Two protons and five neutrons in the 0f7/2 shell with J = 0 and J = 2 pairing: bounds on the lowest T = 3/2 level

Two protons and five neutrons occupy one j = 7/2 orbit, a finite basis of 16 states, as in the simplest model of ⁴⁷Ti on a ⁴⁰Ca core. In MeV,
H = −n₀ − 0.5 n₂,
where n_J counts the pairs of angular momentum J = 0, …, 7 (isospin 1 for even J, 0 for odd). Bound E, the lowest of the 111 levels with isospin T = 3/2 and any total spin I.

Bounds are rounded outwards (lower ones down, upper ones up), and the certificate's collected terms down. Gaps and percentages come from the printed numbers.

⟨H⟩ depends only on the mean n_J ≥ 0, so minimizing it under any conditions that every state obeys bounds E from below. There are 7·6/2 = 21 pairs, so E ≥ 21·(−1) = −21. Written as a sum over pairs, T² fixes Y = n₀ + n₂ + n₄ + n₆ at T(T + 1)/2 + 3·7·5/8 = 15. These sum rules give −15.00, at n₀ = 15 and n₁ = 6.

The square of the rank-k multipole operator (k = 1, …, 7) can't be negative. Recoupled into pairs, it is G_k = 7 + 2 Σ R_k(J) n_J ≥ 0, with R_k(J) = −8(−1)^J{7/2 7/2 J; 7/2 7/2 k} (a 6j symbol). The isovector one (k ≥ 1) is G′_k = 21 + 2 (Σ_(J even) − 3 Σ_(J odd)) R_k(J) n_J ≥ 0. The SO(5) quasi-spin Casimir gives n₀ = [(7 − v)(15 − v)/4 + t(t + 1) − 15/4]/8 at seniority v and reduced isospin t. State counting allows (v, t) = (1, 1/2), (3, 3/2), (3, 1/2), (5, 3/2) and (5, 1/2), with n₀ = 9/4, 3/2, 9/8, 5/8 and 1/4, so 1/4 ≤ n₀ ≤ 9/4.

Of these 16 inequalities the minimum violates seven. Each step imposes the violated one that raises the bound most. Only the closest runners-up are named, and bounds come from the unrounded minima.
1. G₇ = 7 − (12870 n₀ − 10010 n₁ + 6006 n₂ − 2730 n₃ + 910 n₄ − 210 n₅ + 30 n₆ − 2 n₇)/6435 is −41/3 there. Imposing G₇ ≥ 0 gives E ≥ −8.60, at n₀ = 35/16, n₁ = 6 and n₂ = 205/16. In its place, n₀ ≤ 9/4 would give −8.63, G₁ (which was −34) would give −9.88 and G₃ (which was −30) would give −10.24.
2. G′₇ = 21 − (12870 n₀ + 30030 n₁ + 6006 n₂ + 8190 n₃ + 910 n₄ + 630 n₅ + 30 n₆ + 6 n₇)/6435 is −70/3 there. Imposing G′₇ ≥ 0 gives E ≥ −5.62, at n₁ = 27/32, n₂ ≈ 11.23, n₃ = 165/32 and n₆ ≈ 3.77. In its place, G₁ (which was −29) would give −5.89, G₃ (which was −6.0) would give −7.81 and G₆ (which was −1.2) would give −8.57.
3. G₁ = 7 − (126 n₀ + 118 n₁ + 102 n₂ + 78 n₃ + 46 n₄ + 6 n₅ − 42 n₆ − 98 n₇)/63 is −16.6 there. Imposing G₁ ≥ 0 gives E ≥ −5.39, at n₀ ≈ 3.14, n₁ ≈ 2.25, n₂ ≈ 4.48, n₆ ≈ 7.38 and n₇ ≈ 3.75. In its place, n₀ ≥ 1/4 would give −5.60.
4. G₃ = 7 − (462 n₀ + 286 n₁ + 22 n₂ − 186 n₃ − 202 n₄ + 6 n₅ + 238 n₆ − 98 n₇)/231 is −8.5 there. Imposing G₃ ≥ 0 gives E ≥ −4.87, at n₀ ≈ 0.3149, n₁ ≈ 1.375, n₂ ≈ 9.091, n₆ ≈ 5.594 and n₇ ≈ 4.625. In its place, n₀ ≤ 9/4 would give −5.22.
5. G′₁ = 21 − (126 n₀ − 354 n₁ + 102 n₂ − 234 n₃ + 46 n₄ − 18 n₅ − 42 n₆ + 294 n₇)/63 is −4.5 there. Imposing G′₁ ≥ 0 gives E ≥ −4.72, at n₀ ≈ 0.564, n₁ ≈ 0.991, n₂ ≈ 8.31, n₃ ≈ 0.872, n₆ ≈ 6.13 and n₇ ≈ 4.14. In its place, G₄ (which was −0.50) would give −4.85.
6. G₄ = 7 + (1386 n₀ + 506 n₁ − 462 n₂ − 606 n₃ + 154 n₄ + 618 n₅ − 462 n₆ + 98 n₇)/693 is −0.95 there. Imposing G₄ ≥ 0 gives E ≥ −4.70, at n₀ ≈ 0.775, n₁ ≈ 1.02, n₂ ≈ 7.84, n₃ ≈ 0.835, n₄ ≈ 0.374, n₆ ≈ 6.01 and n₇ ≈ 4.14.
Now all 16 hold, and G′₇ is no longer tight. For a certificate, subtract the conditions with rounded multipliers, collect terms, and give all 21 pairs the lowest coefficient:
H ≥ H − 0.2307 G₇ − 0.1464 G₁ − 0.1361 G₃ − 0.0343 G′₁ − 0.02781 G₄ − 0.1687 (Y − 15)
≥ −1.9769 − 0.1294 n₀ − 0.1292 n₁ − 0.1294 n₂ − 0.1293 n₃ − 0.1294 n₄ − 0.0247 n₅ − 0.1294 n₆ − 0.1295 n₇
≥ −1.9769 − 21·0.1295 ≥ −4.70.
Leaving out one group at a time, the linear program falls to −8.63 without the odd-rank G_k, to −4.85 without the G′_k and to −4.72 without the even-rank G_k, and can spare seniority.

Trial states in this sector bound E from above. The one of seniority 1, with n_J ≈ 2.25, 0.50, 2.36, 1.17, 4.25, 1.83, 6.14, 2.50, gives E ≤ −3.43. The best T = 3/2 vector in 133 determinants (30 ms), with n_J ≈ 2.09, 0.66, 2.83, 1.17, 4.06, 1.26, 6.02, 2.90, gives E ≤ −3.50. The best vector's excess of 1.20 MeV over −4.70 comes from the certificate's terms (multiplier times value in the unrounded state), led by 0.0343·8.18 for G′₁ (23%), 0.2307·1.15 for G₇ (22%), 0.02781·7.17 for G₄ (17%), 0.1361·1.23 for G₃ (14%) and 0.1464·1.00 for G₁ (12%).

For O of the form a†a†a† (T1) or a†a†a (T2), the three-body terms of O†O + OO† ≥ 0 cancel, which leaves 37 matrix conditions on the n_J, of size ≤ 8. Step 6 violates 21, above all T2 at rank 1/2 and isospin 1/2. That one implies −76 n₀ − 16 n₁ − 4 n₂ + 38 n₃ + 131 n₄ + 38 n₅ − 76 n₆ + 42 n₇ ≥ 0, where step 6 has −309, and this cut alone gives −4.48. With all 37, a minimum (uncertified) has n_J ≈ 2.25, 0.82, 3.58, 1.23, 3.52, 0.59, 5.65, 3.37.
conditions | E ≥ | gap | time
sum rules | −15.00 | 710% | <1 ms
linear program | −4.70 | 74% | 2 ms
+ T1 | −4.39 | 55% | 30 ms
+ T2 | −4.05 | 34% | 60 ms
Gaps to the upper bound are shares of the 1.62 MeV of binding below −1.88, the mean energy of all T = 3/2 states. So −4.05 ≤ E ≤ −3.50 MeV, with the lower bound from the T2 row, whose own certificate isn't printed.

At fixed I, Σ J(J + 1) n_J is fixed too, and each spin gets its own two lower bounds and upper bound. Here are eight of them.
I | levels | linear program | + T1, T2 | E ≤
1/2 | 4 | −4.69 | −3.74 | −3.19
3/2 | 9 | −4.66 | −3.86 | −3.18
5/2 | 11 | −4.62 | −3.82 | −3.49
7/2 | 13 | −4.55 | −3.88 | −3.50
9/2 | 14 | −4.47 | −3.68 | −2.96
11/2 | 14 | −4.37 | −3.56 | −3.04
13/2 | 12 | −4.24 | −3.32 | −2.56
15/2 | 11 | −4.11 | −3.19 | −2.61
The lowest T = 3/2 level lies at or below −3.50. Run on all 14 possible spins, listed or not, the linear program leaves I ≤ 19/2 for it, the least bound among the rest being −3.22 at I = 21/2. Adding T1 and T2 leaves I ≤ 11/2, the least bound among the rest being −3.32 at I = 13/2. The least of all the spins' bounds, at I = 7/2, sharpens the result to E ≥ −3.88 MeV.